At which order in the interaction does each density-matrix bound fail? ClBO, (6e, 5o)

The model geometry is linear, with these bond lengths in Å: B–O 1.20; B–Cl 1.69. H is the Coulomb Hamiltonian of 6 electrons in the 5 active orbitals of a ¹A₁ CASSCF/def2-SVP solution, with 12 inner orbitals (8 a₁, 2 b₁, 2 b₂) kept full. The orbitals listed are the canonical Hartree–Fock orbitals of this H. This finite model is defined by its integrals in double precision, and its lower bounds say nothing about the continuum.

Orbitals (C2v labels; main atomic weights):
1 (a₁): σ on O; O 2s 53%, O 2p 43%
2 (b₁), 3 (b₂): π(B–O); O 2p 76%, B 2p 21%
4 (b₁), 5 (b₂): π*(B–O); B 2p 63%, O 2p 20%, non-valence 13%

The determinant Φ with occupations |22200⟩ lies at −558.9033 hartree. E is H's lowest singlet eigenvalue, in millihartree (mEh) from there, and −E will be called the correlation energy. Now let F be Φ's Fock operator and H(λ) = F + λ(H − F), with integrals again in double precision. E(λ) is its lowest singlet eigenvalue minus ⟨Φ|H(λ)|Φ⟩. How do the lower bounds on E(λ)/λ² depend on λ?

Energy bounds are rounded outwards (lower ones down, upper ones up). The gaps and percentages that follow come from the printed numbers.

⟨H⟩ is linear in the one- and two-electron density matrices (the moments), so its minimum under conditions that every state obeys is a lower bound, here certified in interval arithmetic. The minimizing moments are called the optimum. With annihilators a, occupations n = a†a and their total N, ⟨B†B⟩ ≥ 0 for any linear combination B of monomials aa (D), a†a† (Q) or a†a (G). For aaa (T1) or a†aa (T2), the three-electron terms cancel in ⟨B†B + BB†⟩ ≥ 0. The moments are spin-invariant, and obey the sum rules ⟨X(N − 6)⟩ = ⟨XS_z⟩ = 0 for X = 1 or a†a.

The orbital energies are −862, −525, −525, 492, 492 mEh. As λ → 0, E/λ² tends to the MP2 energy. In it, moving electrons i,j → a,b gives −c(x² + y² − xy)/Δ, with the repulsion integrals x = (i,a|j,b) and y = (i,b|j,a), the rise Δ in orbital energies, and c = 1, 2 or 4 orderings of the indices. The largest terms are:
2,3 → 4,5: (2,4|3,5) = −135 and (2,5|3,4) = −16, so −4×(135² + 16² − 135×16)/2034 = −32.1
2,2 → 4,4: (2,4|2,4) = 166, so −166²/2034 = −13.5
3,3 → 5,5: (3,5|3,5) = 166, so −166²/2034 = −13.5
1,1 → 4,4: (1,4|1,4) = 54, so −54²/2708 = −1.1
1,1 → 5,5: (1,5|1,5) = 54, so −54²/2708 = −1.1
From unrounded integrals, all terms add up to −61.68 (uncertified).

Bounds on E/λ², from above by the numerically exact full-CI state Ψ, with each gap as a share of that correlation energy. Pauli caps each spin orbital at one electron, and – was not solved.
λ | weight of Φ | upper | D+Pauli | DQ | DG | DQG | DQG+T1 | DQG+T1+T2
1/32 | 0.99997 | −61.9061 | −11440 (18380%) | −179.6 (190%) | −66.15 (6.9%) | −61.9077 (0.0026%) | −61.9072 (0.0018%) | –
1/16 | 0.99988 | −62.1308 | −5903 (9401%) | −181.4 (192%) | −66.43 (6.9%) | −62.1363 (0.0089%) | −62.1352 (0.0071%) | –
1/8 | 0.9995 | −62.5874 | −3129 (4899%) | −185.1 (196%) | −67.01 (7.1%) | −62.6081 (0.033%) | −62.6046 (0.027%) | −62.5883 (0.0014%)
1/4 | 0.9980 | −63.5295 | −1734 (2629%) | −192.8 (203%) | −68.26 (7.4%) | −63.6123 (0.13%) | −63.5997 (0.11%) | −63.5362 (0.011%)
1/2 | 0.9915 | −65.5422 | −1022 (1459%) | −209.6 (220%) | −71.15 (8.6%) | −65.892 (0.53%) | −65.837 (0.45%) | −65.5943 (0.079%)
1 | 0.961 | −70.280 | −669 (852%) | −246.6 (251%) | −78.98 (12%) | −71.880 (2.3%) | −71.563 (1.8%) | −70.702 (0.60%)
2 | 0.668 | −91.27 | −571 (526%) | −326 (257%) | −120.5 (32%) | −96.35 (5.6%) | −95.32 (4.4%) | −94.09 (3.1%)
−1/2 | 0.9932 | −58.4151 | −2184 (3639%) | −153.3 (162%) | −62.33 (6.7%) | −58.713 (0.51%) | −58.652 (0.41%) | −58.4255 (0.018%)
−1 | 0.975 | −55.6522 | −1259 (2162%) | −134.6 (142%) | −60.00 (7.8%) | −56.567 (1.6%) | −56.469 (1.5%) | −55.7119 (0.11%)
seconds at λ = 1 | – | – | 0.03 | 0.04 | 0.05 | 0.07 | 0.07 | 0.2

If a gap in E goes as λᵖ, then doubling λ multiplies the gap in E/λ² by 2ᵖ⁻².
conditions | λ | p
D+Pauli | 1/32 to 1/16 | 2 + log₂(5840.8692/11378.0939) = 1.0
DQ | 1/32 to 1/16 | 2 + log₂(119.2692/117.6939) = 2.0
DG | 1/32 to 1/16 | 2 + log₂(4.2992/4.2439) = 2.0
DQG | 1/32 to 1/16 | 2 + log₂(0.0055/0.0016) = 3.8
DQG+T1 | 1/16 to 1/8 | 2 + log₂(0.0172/0.0044) = 4.0
DQG+T1+T2 | 1/4 to 1/2 | 2 + log₂(0.0521/0.0067) = 5.0
To judge by these couplings: D+Pauli fails already at first order; DQ and DG get the second-order (MP2) term wrong; DQG, DQG+T1 and DQG+T1+T2 have errors that fall much faster than λ².

An eigenvalue is the least value of a condition's mean square over B with coefficients of norm 1. These are uncertified, like the moments below (– if above −10⁻⁵).
λ | 1/8 | 1/4 | 1/2 | 1 | 2 | −1/2 | −1
G at the DQ optimum | −0.0058 | −0.025 | −0.11 | −0.41 | −1.0 | −0.058 | −0.16
T1 at the DQG optimum | −0.00001 | −0.00006 | −0.00019 | −0.00049 | −0.026 | −0.00012 | −0.00035
T2 at the DQG optimum | −0.00002 | −0.00008 | −0.00026 | −0.0010 | −0.043 | −0.00022 | −0.00081

At λ = 1/4, the DQ optimum violates G, for example on orbitals 2, 3 [π(B–O)] and 4, 5 [π*(B–O)]. Take B₁ = a†₄↓a₂↓, B₂ = a†₅↑a₃↑ and B₃ = a†₂↑a₄↑.
rounded mean of | Ψ | DQ
B₁†B₁ = n₂↓(1−n₄↓) = n₂↓ − n₂↓n₄↓ | 0.9990 | 0.9968
B₂†B₂ = n₃↑(1−n₅↑) = n₃↑ − n₃↑n₅↑ | 0.9990 | 0.9968
B₃†B₃ = (1−n₂↑)n₄↑ = n₄↑ − n₂↑n₄↑ | 0.0010 | 0.0032
B₁†B₂ = a†₂↓a₄↓a†₅↑a₃↑ = −a†₂↓a†₅↑a₄↓a₃↑ | −0.0006 | 0.0000
B₁†B₃ = a†₂↓a₄↓a†₂↑a₄↑ = a†₂↑a†₂↓a₄↓a₄↑ | −0.0214 | −0.0574
B₂†B₃ = a†₃↑a₅↑a†₂↑a₄↑ = a†₂↑a†₃↑a₅↑a₄↑ | 0.0147 | 0.0561
For B = B₁ − B₂ + 13B₃, the last column gives ⟨B†B⟩ = 0.9968 + 0.9968 + 169×0.0032 − 2×0.0000 − 26×0.0574 − 26×0.0561 = −0.4166, against 1.2296 in Ψ.

At λ = 1/4, the DQG optimum violates T1, for example on orbitals 1 [σ on O], 2 [π(B–O)] and 4 [π*(B–O)]. Take B₁ = a₂↑a₁↓a₁↑ and B₂ = a₄↓a₄↑a₂↑ (braces are anticommutators).
rounded mean of | Ψ | DQG
{B₁†, B₁} = n₁↑n₁↓n₂↑ + (1−n₁↑)(1−n₁↓)(1−n₂↑) = 1 − n₁↑ − n₁↓ − n₂↑ + n₁↑n₁↓ + n₁↑n₂↑ + n₁↓n₂↑ | 0.998977 | 0.998973
{B₂†, B₂} = n₂↑n₄↑n₄↓ + (1−n₂↑)(1−n₄↑)(1−n₄↓) | 0.000035 | 0.000013
{B₁†, B₂} = [n₂↑ + (1−n₂↑)]a†₁↑a†₁↓a₄↓a₄↑ = a†₁↑a†₁↓a₄↓a₄↑ | −0.005105 | −0.005116
In the last column the cross term's size exceeds the Cauchy–Schwarz limit √(0.998973×0.000013) = 0.003604. For B = B₁ + 136B₂, ⟨B†B + BB†⟩ = 0.998973 + 18496×0.000013 − 272×0.005116 = −0.152131, against 0.257777 in Ψ.

At λ = 1/4, the DQG optimum violates T2, for example on orbitals 2, 3 [π(B–O)] and 4, 5 [π*(B–O)]. Take B₁ = a†₃↓a₅↑a₂↑ and B₂ = a†₅↓a₅↑a₄↑.
rounded mean of | Ψ | DQG
{B₁†, B₁} = n₂↑(1−n₃↓)n₅↑ + (1−n₂↑)n₃↓(1−n₅↑) = n₃↓ − n₂↑n₃↓ + n₂↑n₅↑ − n₃↓n₅↑ | 0.000915 | 0.000882
{B₂†, B₂} = n₄↑n₅↑(1−n₅↓) + (1−n₄↑)(1−n₅↑)n₅↓ | 0.000430 | 0.000423
{B₁†, B₂} = [n₅↑ + (1−n₅↑)]a†₂↑a†₅↓a₄↑a₃↓ = a†₂↑a†₅↓a₄↑a₃↓ | 0.000627 | 0.000633
In the last column the cross term's size exceeds the Cauchy–Schwarz limit √(0.000882×0.000423) = 0.000611. For B = 2B₁ − 3B₂, ⟨B†B + BB†⟩ = 4×0.000882 + 9×0.000423 − 12×0.000633 = −0.000261, against 0.000006 in Ψ.

At λ = 2, the DQ optimum violates G, for example on orbitals 2, 3 [π(B–O)] and 4, 5 [π*(B–O)]. Take B₁ = a†₄↓a₅↓ and B₂ = a†₂↑a₃↑.
rounded mean of | Ψ | DQ
B₁†B₁ = (1−n₄↓)n₅↓ = n₅↓ − n₄↓n₅↓ | 0.150 | 0.013
B₂†B₂ = (1−n₂↑)n₃↑ = n₃↑ − n₂↑n₃↑ | 0.149 | 0.013
B₁†B₂ = a†₅↓a₄↓a†₂↑a₃↑ = a†₂↑a†₅↓a₄↓a₃↑ | 0.102 | 0.757
In the last column the cross term's size exceeds the Cauchy–Schwarz limit √(0.013×0.013) = 0.013. For B = B₁ − B₂, ⟨B†B⟩ = 0.013 + 0.013 − 2×0.757 = −1.488, against 0.095 in Ψ.

At λ = −1, the DG optimum violates Q, for example on orbitals 1 [σ on O], 3 [π(B–O)] and 5 [π*(B–O)]. Take B₁ = a†₅↑a†₅↓, B₂ = a†₃↑a†₃↓ and B₃ = a†₁↑a†₁↓.
rounded mean of | Ψ | DG
B₁†B₁ = (1−n₅↑)(1−n₅↓) = 1 − n₅↑ − n₅↓ + n₅↑n₅↓ | 0.9808 | 0.9803
B₂†B₂ = (1−n₃↑)(1−n₃↓) = 1 − n₃↑ − n₃↓ + n₃↑n₃↓ | 0.0051 | 0.0050
B₃†B₃ = (1−n₁↑)(1−n₁↓) = 1 − n₁↑ − n₁↓ + n₁↑n₁↓ | 0.0007 | 0.0013
B₁†B₂ = a₅↓a₅↑a†₃↑a†₃↓ = a†₃↑a†₃↓a₅↓a₅↑ | 0.0700 | 0.0761
B₁†B₃ = a₅↓a₅↑a†₁↑a†₁↓ = a†₁↑a†₁↓a₅↓a₅↑ | 0.0180 | 0.0384
B₂†B₃ = a₃↓a₃↑a†₁↑a†₁↓ = a†₁↑a†₁↓a₃↓a₃↑ | 0.0014 | −0.0001
For B = B₁ − 7B₂ − 6B₃, the last column gives ⟨B†B⟩ = 0.9803 + 49×0.0050 + 36×0.0013 − 14×0.0761 − 12×0.0384 − 84×0.0001 = −0.2625, against 0.1775 in Ψ.

The DQ gap is 20 times the DG gap with repulsion (λ = 1), and 18 times it with attraction (λ = −1).